Free energy of the five-colouring problem on the square lattice with two types of bond

The infinite square lattice has a site at each integer (x,y). Sites that differ by (1,0) share a bond of type 1, and those that differ by (0,1) share a bond of type 2. Each site has one of the colours a, b, c, d, e, and δᵢⱼ is 1 for equal colours and 0 otherwise. The Boltzmann weight has a factor (1 − δᵢⱼ) for each bond of type 1 and (1/8)^δᵢⱼ for each bond of type 2. Bound κ = lim Z^(1/N), where Z sums these weights on a rectangle of N sites with free boundaries. The free energy per site is −kT ln κ.

Bounds are rounded outwards (lower ones down, upper ones up). Gaps and percentages come from the printed numbers.

Let λₙ and μₙ be the growth factors of Z per row on an open strip and on a cylinder, with rows of n sites along y. Building Z column by column instead uses a matrix S that is symmetric, because the weights are mirror symmetric. Rayleigh's principle for S, with half of a strip as trial vector, gives κ^(n−m) ≥ λₙ/λₘ for odd m < n, and tr Sⁿ gives κⁿ ≤ μₙ for even n (Calkin–Wilf).

Each growth factor is the top eigenvalue of a transfer matrix T. Rows equivalent under spatial symmetry or any permutation of the states form one class. Entry (i, j) sums the weights of all rows of class j that can follow one of class i. Rows that are forbidden, or that nothing can follow, are left out.

Strip of 1, on a alone: λ₁ = 4.
Strip of 2, on aa, ab: 8T = [4 96; 3 104], so λ₂ = (27 + √697)/4 ≈ 13.350.
Cylinder of 2, joined both ways round, on aa, ab: 64T = [4 768; 3 832], so μ₂ = (209 + 15√193)/32 ≈ 13.043.
Strip of 3, on aaa, aab, aba, abc: 64T = [4 192 768 1536; 3 176 576 1920; 3 144 832 1920; 2 160 640 2048] maps (43, 46, 50, 49) to (122668, 131105, 142433, 139798), so 142433/50 ≤ 64λ₃ ≤ 139798/49. Numerically, λ₃ ≈ 44.559.
Cylinder of 3, on aaa, aab, abc: 512T = [4 2304 12288; 3 1984 15360; 2 1920 16384] maps (31, 37, 39) to (564604, 672541, 710078), so 672541/37 ≤ 512μ₃ ≤ 564604/31. Numerically, μ₃ ≈ 35.555.

Each eigenvalue lies between a Rayleigh quotient and the largest ratio (Tv)ᵢ/vᵢ of a positive vector (Collatz–Wielandt), and what follows uses those enclosures unrounded, or the exact values. The table takes the best m, and gives the least gap so far in ln κ over the estimated entropy, Δ ≈ 1.3 per site. The time at n = 5 includes finding μ₅.
n | m | κ ≥ | κ ≤ | gap/Δ | time
2 | 1 | 3.3375 | 3.6116 | 6.1% | <0.01 s
3 | 1 | 3.3376 | – | 6.1% | <0.01 s
4 | 3 | 3.3377 | 3.3482 | 0.24% | 0.02 s
5 | 3 | 3.3377 | – | 0.24% | 0.09 s
6 | 5 | 3.33775 | 3.33840 | 0.015% | 0.6 s
7 | 5 | 3.33775 | – | 0.015% | 0.6 s
8 | 7 | 3.337756 | 3.337805 | 0.0011% | 24 s

Parity matters here: μ₃^(1/3) = 3.288 is below κ. Strips and cylinders with rows along x give 3.337 ≤ κ ≤ 3.355 up to n = 4.

Altogether 1.205298 ≤ ln κ ≤ 1.205314. Averaging each interaction independently, like Pauling, gives κ ≈ 5 × 33/40 × 4/5 = 3.3000, whose logarithm lies 0.88% of Δ below the lower bound.